An expectation value from energy bounds for a well with exponential walls

(a) A particle on the line has H = −d²/dx² + V with V = 2e^(−3x) + (1/2)e^(2x) (ħ²/2m = 1). E₀ is its lowest energy. Enclose ⟨e^(2x)⟩₀, the average in the eigenstate of energy E₀.
(b) As in (a), with V = 4e^(−3x) + (1/2)e^(2x).
(c) As in (a), with V = 9e^(−3x) + (1/2)e^(2x).

Bounds are rounded outwards (lower ones down, upper ones up). Gaps and percentages come from the rounded numbers as printed.

(a) Put y = e^(−x) > 0, so that y′ = −y and V = 2y³ + 1/(2y²).

If H + λO ≥ e, then E₀ + λ⟨O⟩₀ ≥ e. With an upper bound on E₀, each sign of λ bounds ⟨O⟩₀ from one side. Here O = 1/y². Take ψ = φ = y³ e^(−4y), so that ψ′/φ = 4y − 3. Averaging over the normalized φ², ⟨yⁿ⁺¹⟩/⟨yⁿ⟩ = (n + 6)/8, so ⟨1/y²⟩ = 16/5, ⟨y⟩ = 3/4, ⟨y²⟩ = 21/32 and ⟨y³⟩ = 21/32. Then
  kinetic = ⟨16y² − 24y + 9⟩ = 21/2 − 18 + 9 = 3/2
  potential = ⟨2y³ + 1/(2y²)⟩ = 21/16 + 8/5 = 233/80
and E₀ ≤ 3/2 + 233/80 = 353/80 < 4.42.

For real W(x), integrating ‖ψ′ + Wψ‖² by parts gives H = A†A + U, with A = d/dx + W and U = V + W′ − W². As A†A ≥ 0, H ≥ inf U, and a number lies under U if the difference can be written with no negative term.

With λ = 1/2, V becomes 2y³ + 1/y². For W = −29y/12 + 2/3 + 11/(12y),
  W′ = 29y/12 + 11/(12y) and W² = 841y²/144 − 29y/9 − 287/72 + 11/(9y) + 121/(144y²)
  U = 2y³ − 841y²/144 + 203y/36 + 287/72 − 11/(36y) + 23/(144y²)
  y²(U − 539/96) = 2y⁵ − 841y⁴/144 + 203y³/36 − 469y²/288 − 11y/36 + 23/144 = (y − 1/2)²[2y(y − 7/6)² + (119/144)(y − 205/238)² + 293/17136] + 5/2304 ≥ 0
so H + (1/2)O ≥ 539/96 > 5.61. Hence ⟨O⟩₀ ≥ (539/96 − 4.4125)/(1/2) = 577/240 > 2.40.

With λ = −1/3, V becomes 2y³ + 1/(6y²). For W = 2/(5y) − 7y/5,
  W′ = 7y/5 + 2/(5y) and W² = 49y²/25 − 28/25 + 4/(25y²)
  U = 2y³ − 49y²/25 + 7y/5 + 28/25 + 2/(5y) + 1/(150y²)
  y²(U − 59/25) = 2y⁵ − 49y⁴/25 + 7y³/5 − 31y²/25 + 2y/5 + 1/150 = (y − 3/5)²(2y³ + 67y²/162 + 95y/81 + 1/54) + 107y⁴/4050 + 7y³/2025 ≥ 0
so H − (1/3)O ≥ 59/25 = 2.36. Hence ⟨O⟩₀ ≤ (59/25 − 4.4125)/(−1/3) = 2463/400 < 6.16.

So 2.40 ≤ ⟨e^(2x)⟩₀ ≤ 6.16, a gap of 109% of the observable's standard deviation (3.46). Numerically (uncertified) ⟨e^(2x)⟩₀ ≈ 3.423. On the same scale the lower bound misses it by 30%, and the upper by 79%.

(b) Put y = e^(−x) > 0, so that y′ = −y and V = 4y³ + 1/(2y²).

Take ψ = φ = y^(7/2) e^(−6y), so that ψ′/φ = 6y − 7/2. Averaging over the normalized φ², ⟨yⁿ⁺¹⟩/⟨yⁿ⟩ = (n + 7)/12, so ⟨1/y²⟩ = 24/5, ⟨y⟩ = 7/12, ⟨y²⟩ = 7/18 and ⟨y³⟩ = 7/24. Then
  kinetic = ⟨36y² − 42y + 49/4⟩ = 14 − 49/2 + 49/4 = 7/4
  potential = ⟨4y³ + 1/(2y²)⟩ = 7/6 + 12/5 = 107/30
and E₀ ≤ 7/4 + 107/30 = 319/60 < 5.32.

With λ = 1/2, V becomes 4y³ + 1/y². For W = −81y/25 + 43/50 + 22/(25y),
  W′ = 81y/25 + 22/(25y) and W² = 6561y²/625 − 3483y/625 − 12407/2500 + 946/(625y) + 484/(625y²)
  U = 4y³ − 6561y²/625 + 5508y/625 + 12407/2500 − 396/(625y) + 141/(625y²)
  y²(U − 687/100) = 4y⁵ − 6561y⁴/625 + 5508y³/625 − 1192y²/625 − 396y/625 + 141/625 = (y − 1)²[(y − 9/20)²(4y + 829/752) + (3/470000)(y − 77/4)²] ≥ 0
so H + (1/2)O ≥ 687/100 = 6.87. Hence ⟨O⟩₀ ≥ (687/100 − 319/60)/(1/2) = 233/75 > 3.10.

With λ = −1/4, V becomes 4y³ + 1/(4y²). For W = 1/(2y) − 2y,
  W′ = 2y + 1/(2y) and W² = 4y² − 2 + 1/(4y²)
  U = 4y³ − 4y² + 2y + 2 + 1/(2y)
  y(U − 17/5) = 4y⁴ − 4y³ + 2y² − 7y/5 + 1/2 = 4y²(y − 1/2)² + (y − 7/10)² + 1/100 ≥ 0
so H − (1/4)O ≥ 17/5 = 3.4. Hence ⟨O⟩₀ ≤ (17/5 − 319/60)/(−1/4) = 23/3 < 7.67.

So 3.10 ≤ ⟨e^(2x)⟩₀ ≤ 7.67, a gap of 114% of the observable's standard deviation (4.01). Numerically (uncertified) ⟨e^(2x)⟩₀ ≈ 4.278. On the same scale the lower bound misses it by 29%, and the upper by 85%.

(c) Put y = e^(−x) > 0, so that y′ = −y and V = 9y³ + 1/(2y²).

Take ψ = φ = y⁴ e^(−15y/2), so that ψ′/φ = 15y/2 − 4. Averaging over the normalized φ², ⟨yⁿ⁺¹⟩/⟨yⁿ⟩ = (n + 8)/15, so ⟨1/y²⟩ = 75/14, ⟨y⟩ = 8/15, ⟨y²⟩ = 8/25 and ⟨y³⟩ = 16/75. Then
  kinetic = ⟨225y²/4 − 60y + 16⟩ = 18 − 32 + 16 = 2
  potential = ⟨9y³ + 1/(2y²)⟩ = 48/25 + 75/28 = 3219/700
and E₀ ≤ 2 + 3219/700 = 4619/700 < 6.599. That decimal is used below.

With λ = 1/4, V becomes 9y³ + 3/(4y²). For W = 5/(6y) − 17y/6,
  W′ = 17y/6 + 5/(6y) and W² = 289y²/36 − 85/18 + 25/(36y²)
  U = 9y³ − 289y²/36 + 17y/6 + 85/18 + 5/(6y) + 1/(18y²)
  y²(U − 701/100) = 9y⁵ − 289y⁴/36 + 17y³/6 − 2059y²/900 + 5y/6 + 1/18 = y(y − 3/5)²(9y² + 499y/180 + 73/25) + (491/2250)(y − 1/2)² + 2y/5625 + 1/1000 ≥ 0
so H + (1/4)O ≥ 701/100 = 7.01. Hence ⟨O⟩₀ ≥ (701/100 − 6.599)/(1/4) = 411/250 > 1.64.

With λ = −1/4, V becomes 9y³ + 1/(4y²). For W = −79y/20 + 31/50 + 23/(50y),
  W′ = 79y/20 + 23/(50y) and W² = 6241y²/400 − 2449y/500 − 2031/625 + 713/(1250y) + 529/(2500y²)
  U = 9y³ − 6241y²/400 + 1106y/125 + 2031/625 − 69/(625y) + 24/(625y²)
  y²(U − 479/100) = 9y⁵ − 6241y⁴/400 + 1106y³/125 − 3851y²/2500 − 69y/625 + 24/625 = (y − 2/3)²[9y(y − 1/4)² + (57121/64000)(y − 208/717)² + 319y²/64000] + (254/5625)(y − 1/3)² ≥ 0
so H − (1/4)O ≥ 479/100 = 4.79. Hence ⟨O⟩₀ ≤ (479/100 − 6.599)/(−1/4) = 1809/250 < 7.24.

So 1.64 ≤ ⟨e^(2x)⟩₀ ≤ 7.24, a gap of 116% of the observable's standard deviation (4.81). Numerically (uncertified) ⟨e^(2x)⟩₀ ≈ 5.586. On the same scale the lower bound misses it by 82%, and the upper by 34%.